A self-gravitating Bose mixture of 4 + 2 particles with masses 1 and 3

In the 3D continuum (ħ = 1), 4 bosons A of mass 1 and 2 bosons B of mass 3 attract through −g/r, with g = 1 for AA, 9 for BB and 3 for AB. Bound the lowest energy E at zero total momentum.

Final and intermediate bounds are rounded outwards (lower ones down, upper ones up). Gaps come from the printed bounds.

1. Sharing the kinetic energy. Give like pairs k = (pᵢ − pⱼ)/2, and unlike ones, with i in A, k = xpᵢ − ypⱼ, where x + y = 1. Each k is conjugate to its pair's separation, so if the kinetic energy is Σ ak², H is a sum of hydrogen atoms, each at least −g²/(4a). Let S and S′ be each species' sum of p², and ±Q its total momentum. Then Σ k² is (4S − Q²)/4 over AA, (2S′ − Q²)/4 over BB, and 2x²S + 4y²S′ + 2xyQ² over AB. Matching the kinetic energy fixes the three a. The best x below comes from a scan.
x = 3/4: 0.2(4S − Q²)/4 + 0.2(2S′ − Q²)/4 + (4/15)(9S/8 + S′/4 + 3Q²/8) = S/2 + S′/6,
so E ≥ −(6·1²/0.2 + 9²/0.2 + 8·3²/(4/15))/4 = −705/4 ≥ −176.3.
x = 0.82: (1019/10443)(4S − Q²)/4 + (2671/10443)(2S′ − Q²)/4 + (3125/10443)(1.3448S + 0.1296S′ + 0.2952Q²) = S/2 + S′/6,
so E ≥ −(6·1²/(1019/10443) + 9²/(2671/10443) + 8·3²/(3125/10443))/4 ≥ −154.7.

2. Local energy. For ψ > 0, E is at least the least Hψ/ψ (Barta). Take a product of e^(−cr) over pairs, with c = μg and μ the reduced mass. Every 1/r cancels, each pair leaves −c²/(2μ), and each angle leaves −w cos θ, with w the product of the corner's two c over its mass. Maximize each triangle's three angles together. With unit vectors eᵢ along the opposite sides, taken round the triangle, Σ wᵢ cos θᵢ = w₁w₂w₃(Σ 1/wᵢ² − |Σ eᵢ/wᵢ|²)/2. Drop the square, unless one 1/w outweighs the other two: then the maximum is on a line, the two larger w less the smallest. Here c = 1/2 for AA, 27/2 for BB and 9/4 for AB, and the pairs leave −6·(1/4) − 243/4 − 8·(27/8) = −357/4.
Four triangles AAA: w = 1/4, 1/4, 1/4 give at most 3·(1/4)/2 = 0.375
Twelve triangles AAB: w = 9/8, 9/8, 27/16 give at most ((27/16)·(9/8)/(9/8) + (27/16)·(9/8)/(9/8) + (9/8)·(9/8)/(27/16))/2 ≤ 2.063
Four triangles ABB: w = 81/16, 81/8, 81/8 give at most 81/8 + 81/8 − 81/16 ≤ 15.19
So E ≥ −357/4 − 4·0.375 − 12·2.063 − 4·15.19 ≥ −176.3.

3. Product states. Any state bounds E from above, by −V²/(4T) after the best dilation, where V is its attraction and T its kinetic energy less the centre of mass's. N particles of mass m add N(1/m − 1/10)⟨p²⟩/2 to T. Clouds from e^(−ar) and e^(−br) have ⟨1/r₁₂⟩ = ab(a² + 3ab + b²)/(a + b)³, which is 5a/8 at a = b. For e^(−ar²/2) and e^(−br²/2) it's 2√(ab/(π(a + b))). T is 1.8 of an A's ⟨p²⟩ plus 7/30 of a B's.
With A in e^(−3r) and B in e^(−8r), T = 1.8·9 + (7/30)·64 = 467/15 and V = 6·5·3/8 + 9·5·8/8 + 24·3·8·(3² + 3·3·8 + 8²)/11³ ≥ 118.99. So E ≤ −118.99²/(4·(467/15)) ≤ −113.6.
With A in e^(−r²/2) and B in e^(−3r²), T = 1.5·(1.8 + (7/30)·6) = 4.8 and V = (2/√π)(6·√(1/2) + 9·√3 + 24·√(6/7)) ≥ 47.449. So E ≤ −47.449²/(4·4.8) ≤ −117.2.

Result: −154.7 ≤ E ≤ −117.2. Relative to the trial state's total binding, 117.2, the gaps are 50.4% (shared kinetic energy at x = 3/4), 32.0% (shared kinetic energy at x = 0.82) and 50.4% (local energy). Alone, each species' energy is at least −N²(N − 1)mg²/16 (Hall–Post), or −3 − 243/4 in all, so mixing gains at least 53.4.

Second case. 4 bosons A of mass 1 and 2 bosons B of mass 3 attract through −g/r, with g = 1 for AA, 1 for BB and 1 for AB.

1. Sharing the kinetic energy.
x = 3/4: 0.2(4S − Q²)/4 + 0.2(2S′ − Q²)/4 + (4/15)(9S/8 + S′/4 + 3Q²/8) = S/2 + S′/6,
so E ≥ −(6·1²/0.2 + 1²/0.2 + 8·1²/(4/15))/4 = −16.25.
x = 0.7: (131/507)(4S − Q²)/4 + (79/507)(2S′ − Q²)/4 + (125/507)(0.98S + 0.36S′ + 0.42Q²) = S/2 + S′/6,
so E ≥ −(6·1²/(131/507) + 1²/(79/507) + 8·1²/(125/507))/4 ≥ −15.53.

2. Local energy. Here c = 1/2 for AA, 3/2 for BB and 3/4 for AB, and the pairs leave −6·(1/4) − 3/4 − 8·(3/8) = −21/4.
Four triangles AAA: w = 1/4, 1/4, 1/4 give at most 3·(1/4)/2 = 0.375
Twelve triangles AAB: w = 3/8, 3/8, 3/16 give at most 3/8 + 3/8 − 3/16 = 0.5625
Four triangles ABB: w = 9/16, 3/8, 3/8 give at most ((9/16)·(3/8)/(3/8) + (9/16)·(3/8)/(3/8) + (3/8)·(3/8)/(9/16))/2 = 0.6875
So E ≥ −21/4 − 4·0.375 − 12·0.5625 − 4·0.6875 = −16.25.

3. Product states. T is 1.8 of an A's ⟨p²⟩ plus 7/30 of a B's.
With A in e^(−4r) and B in e^(−7r), T = 1.8·16 + (7/30)·49 = 1207/30 and V = 6·5·4/8 + 5·7/8 + 8·4·7·(4² + 3·4·7 + 7²)/11³ ≥ 44.450. So E ≤ −44.450²/(4·(1207/30)) ≤ −12.27.
With A in e^(−r²) and B in e^(−5r²/2), T = 1.5·(1.8·2 + (7/30)·5) = 7.15 and V = (2/√π)(6·√1 + √(5/2) + 8·√(10/7)) ≥ 19.343. So E ≤ −19.343²/(4·7.15) ≤ −13.08.

Result: −15.53 ≤ E ≤ −13.08. Relative to the trial state's total binding, 13.08, the gaps are 24.2% (shared kinetic energy at x = 3/4), 18.7% (shared kinetic energy at x = 0.7) and 24.2% (local energy). Alone, each species' energy is at least −N²(N − 1)mg²/16 (Hall–Post), or −3 − 3/4 in all, so mixing gains at least 9.33.

Third case. 4 bosons A of mass 1 and 2 bosons B of mass 3 attract through −g/r, with g = 2 for AA, 1 for BB and 1 for AB.

1. Sharing the kinetic energy.
x = 3/4: 0.2(4S − Q²)/4 + 0.2(2S′ − Q²)/4 + (4/15)(9S/8 + S′/4 + 3Q²/8) = S/2 + S′/6,
so E ≥ −(6·2²/0.2 + 1²/0.2 + 8·1²/(4/15))/4 = −38.75.
x = 5/8: (119/363)(4S − Q²)/4 + (31/363)(2S′ − Q²)/4 + (80/363)(25S/32 + 9S′/16 + 15Q²/32) = S/2 + S′/6,
so E ≥ −(6·2²/(119/363) + 1²/(31/363) + 8·1²/(80/363))/4 ≥ −30.31.

2. Local energy. Here c = 1 for AA, 3/2 for BB and 3/4 for AB, and the pairs leave −6 − 3/4 − 8·(3/8) = −39/4.
Four triangles AAA: w = 1, 1, 1 give at most 3·1/2 = 1.5
Twelve triangles AAB: w = 3/4, 3/4, 3/16 give at most 3/4 + 3/4 − 3/16 ≤ 1.313
Four triangles ABB: w = 9/16, 3/8, 3/8 give at most ((9/16)·(3/8)/(3/8) + (9/16)·(3/8)/(3/8) + (3/8)·(3/8)/(9/16))/2 = 0.6875
So E ≥ −39/4 − 4·1.5 − 12·1.313 − 4·0.6875 ≥ −34.26.

3. Product states. T is 1.8 of an A's ⟨p²⟩ plus 7/30 of a B's.
With A in e^(−2r) and B in e^(−3r), T = 1.8·4 + (7/30)·9 = 9.3 and V = 12·5·2/8 + 5·3/8 + 8·2·3·(2² + 3·2·3 + 3²)/5³ = 28.779. So E ≤ −28.779²/(4·9.3) ≤ −22.26.
With A in e^(−r²/2) and B in e^(−r²), T = 1.5·(1.8 + (7/30)·2) = 3.4 and V = (2/√π)(12·√(1/2) + √1 + 8·√(2/3)) ≥ 18.073. So E ≤ −18.073²/(4·3.4) ≤ −24.01.

Result: −30.31 ≤ E ≤ −24.01. Relative to the trial state's total binding, 24.01, the gaps are 61.4% (shared kinetic energy at x = 3/4), 26.2% (shared kinetic energy at x = 5/8) and 42.7% (local energy). Alone, each species' energy is at least −N²(N − 1)mg²/16 (Hall–Post), or −12 − 3/4 in all, so mixing gains at least 11.26.